Counting the levels of a power plus a logarithm

In the continuum in three dimensions, H = −∇² + V(r) (ħ = 1, mass ½), with V(r) = r² + ln r. For E = 20, 15 and 10, limit the number N(ℓ) of levels below E with angular momentum ℓ, and the total Σ(2ℓ + 1)N(ℓ).

Limits and their constants are rounded outwards to the digits shown (lower ones down, upper ones up), before being turned into whole counts. The tables' limits and the percentages come from the printed numbers.

In t = ln r, N(ℓ) counts the levels of −d²/dt² − q below −λ², where λ = ℓ + ½ and q = r²(E − V). At E = 20, q = r²(20 − r² − ln r), which peaks at r ≈ 3.0 and vanishes at 4.31. As q ≤ 89.16 ≤ 9.5², only ℓ ≤ 8 can count (Hardy). Each nodal interval needs its own share of ∫q₊^p dt, where q₊ = max(q, 0) (Bargmann for p = 1, otherwise Glaser–Martin–Grosse–Thirring):
∫q₊ dt ≈ 90.568, times 1/2, gives N ≤ 45.29/λ
∫q₊² dt ≈ 5376.3, times 3/16, gives N ≤ 1009/λ³
∫q₊⁴ dt ≈ 2.9280×10⁷, times 945/8192, gives N ≤ 3378000/λ⁷
∫√q₊ dt ≈ 15.092, times 2/π, gives N ≤ 9.61, as V is monotonic (Calogero–Cohn)
Solvable wells in t, with y ∝ r^b, give both limits. Morse's c + A(2y − y²) has ⌈(√A − √(λ² − c))/|b| − ½⌉ levels. A negative count means none. Interval arithmetic proves:
(a) Aimed at ℓ = 0, y = (r/3)² allows q ≥ 86(2y − y²), so N ≥ ⌈4.136 − λ/2⌉.
(b) Aimed at ℓ = 6, y = (r/3)² allows q ≤ 10.25 + 80(2y − y²), so N ≤ ⌈3.973 − √(λ² − 10.25)/2⌉ for λ² > 10.25.
(c) Aimed at ℓ = 0, y = (r/3.3)² allows q ≤ 0.12 + 110(2y − y²), so N ≤ ⌈4.7441 − √(λ² − 0.12)/2⌉.
The table has the three integral limits that depend on λ, which are to be rounded down, and the lettered ones, which are to be rounded up. Then come the range that all the limits prove, Calogero and Cohn's included, and the true N from a validated node count.
ℓ | p=1 | p=2 | p=4 | (a) | (b) | (c) | proved | N
0 | 90.6 | 8080 | 433000000 | 3.88 | none | 4.57 | 4–5 | 5
1 | 30.2 | 299 | 198000 | 3.38 | none | 4.02 | 4–5 | 4
2 | 18.2 | 64.6 | 5540 | 2.88 | none | 3.51 | 3–4 | 4
3 | 12.94 | 23.6 | 526 | 2.38 | 3.27 | 3.01 | 3–4 | 3
4 | 10.1 | 11.1 | 90.5 | 1.88 | 2.40 | 2.51 | 2–3 | 3
5 | 8.24 | 6.07 | 22.2 | 1.38 | 1.74 | 1.9996 | 2 | 2
6 | 6.97 | 3.68 | 6.90 | 0.88 | 1.15 | 1.50 | 1–2 | 1
7 | 6.04 | 2.40 | 2.54 | 0.38 | 0.59 | 0.999 | 1 | 1
8 | 5.33 | 1.65 | 1.06 | −0.12 | 0.04 | 0.50 | 0–1 | 0
The total, 135, is bracketed by 4 + 12 + 15 + 21 + 18 + 22 + 13 + 15 = 120 and 5 + 15 + 20 + 28 + 27 + 22 + 26 + 15 + 17 = 175. For ℓ ≤ 8, Bargmann alone allows 785, and all the integrals 377. Numerically, as λ rises from ½, N drops at λ ≈ 0.59, 2.55, 4.52, 6.48 and 8.46. These have Σλ ≈ 22.60 and Σλ³ ≈ 986.7, which are 50% and 98% of their Lieb–Thirring limits, 45.29 and 1009.

At E = 15, q = r²(15 − r² − ln r), which peaks at r ≈ 2.6 and vanishes at 3.70. As q ≤ 49.25 ≤ 7.5², only ℓ ≤ 6 can count. The integrals are about 50.288, 1648.3, 2738300 and 11.280, so N ≤ 25.15/λ, 309.1/λ³, 315900/λ⁷ and 7.19.
(a) Aimed at ℓ = 0, y = (r/2.6)² allows q ≥ 49(2y − y²), so N ≥ ⌈3.000 − λ/2⌉.
(b) Aimed at ℓ = 4, y = (r/2.6)² allows q ≤ 4.25 + 45(2y − y²), so N ≤ ⌈2.855 − √(λ² − 4.25)/2⌉ for λ² > 4.25.
(c) Aimed at ℓ = 0, y = (r/2.8)² allows q ≤ 0.1 + 60(2y − y²), so N ≤ ⌈3.373 − √(λ² − 0.1)/2⌉.
ℓ | p=1 | p=2 | p=4 | (a) | (b) | (c) | proved | N
0 | 50.3 | 2480 | 40500000 | 2.75 | none | 3.18 | 3–4 | 3
1 | 16.8 | 91.6 | 18500 | 2.25 | none | 2.64 | 3 | 3
2 | 10.1 | 19.8 | 518 | 1.75 | 2.15 | 2.14 | 2–3 | 2
3 | 7.19 | 7.21 | 49.1 | 1.25 | 1.45 | 1.64 | 2 | 2
4 | 5.59 | 3.40 | 8.46 | 0.75 | 0.86 | 1.13 | 1 | 1
5 | 4.58 | 1.86 | 2.08 | 0.25 | 0.31 | 0.63 | 1 | 1
6 | 3.87 | 1.13 | 0.65 | −0.25 | −0.22 | 0.13 | 0 | 0
The total, 56, is bracketed by 3 + 9 + 10 + 14 + 9 + 11 = 56 and 4 + 9 + 15 + 14 + 9 + 11 = 62.

At E = 10, q = r²(10 − r² − ln r), which peaks at r ≈ 2.1 and vanishes at 2.98. As q ≤ 21.39 ≤ 5.5², only ℓ ≤ 4 can count. The integrals are about 22.059, 313.75, 98220 and 7.5130, so N ≤ 11.03/λ, 58.83/λ³, 11340/λ⁷ and 4.79.
(a) Aimed at ℓ = 0, y = (r/2.1)² allows q ≥ 21(2y − y²), so N ≥ ⌈1.791 − λ/2⌉.
(b) Aimed at ℓ = 3, y = (r/2.1)² allows q ≤ 2.4 + 19(2y − y²), so N ≤ ⌈1.680 − √(λ² − 2.4)/2⌉ for λ² > 2.4.
(c) Aimed at ℓ = 0, y = (r/2.3)² allows q ≤ 0.12 + 27(2y − y²), so N ≤ ⌈2.099 − √(λ² − 0.12)/2⌉.
ℓ | p=1 | p=2 | p=4 | (a) | (b) | (c) | proved | N
0 | 22.1 | 471 | 1460000 | 1.54 | none | 1.92 | 2 | 2
1 | 7.36 | 17.5 | 664 | 1.04 | none | 1.37 | 2 | 2
2 | 4.42 | 3.77 | 18.6 | 0.54 | 0.70 | 0.87 | 1 | 1
3 | 3.16 | 1.38 | 1.77 | 0.04 | 0.12 | 0.36 | 1 | 1
4 | 2.46 | 0.65 | 0.31 | −0.46 | −0.43 | −0.14 | 0 | 0
The total is exactly 2 + 6 + 5 + 7 = 20.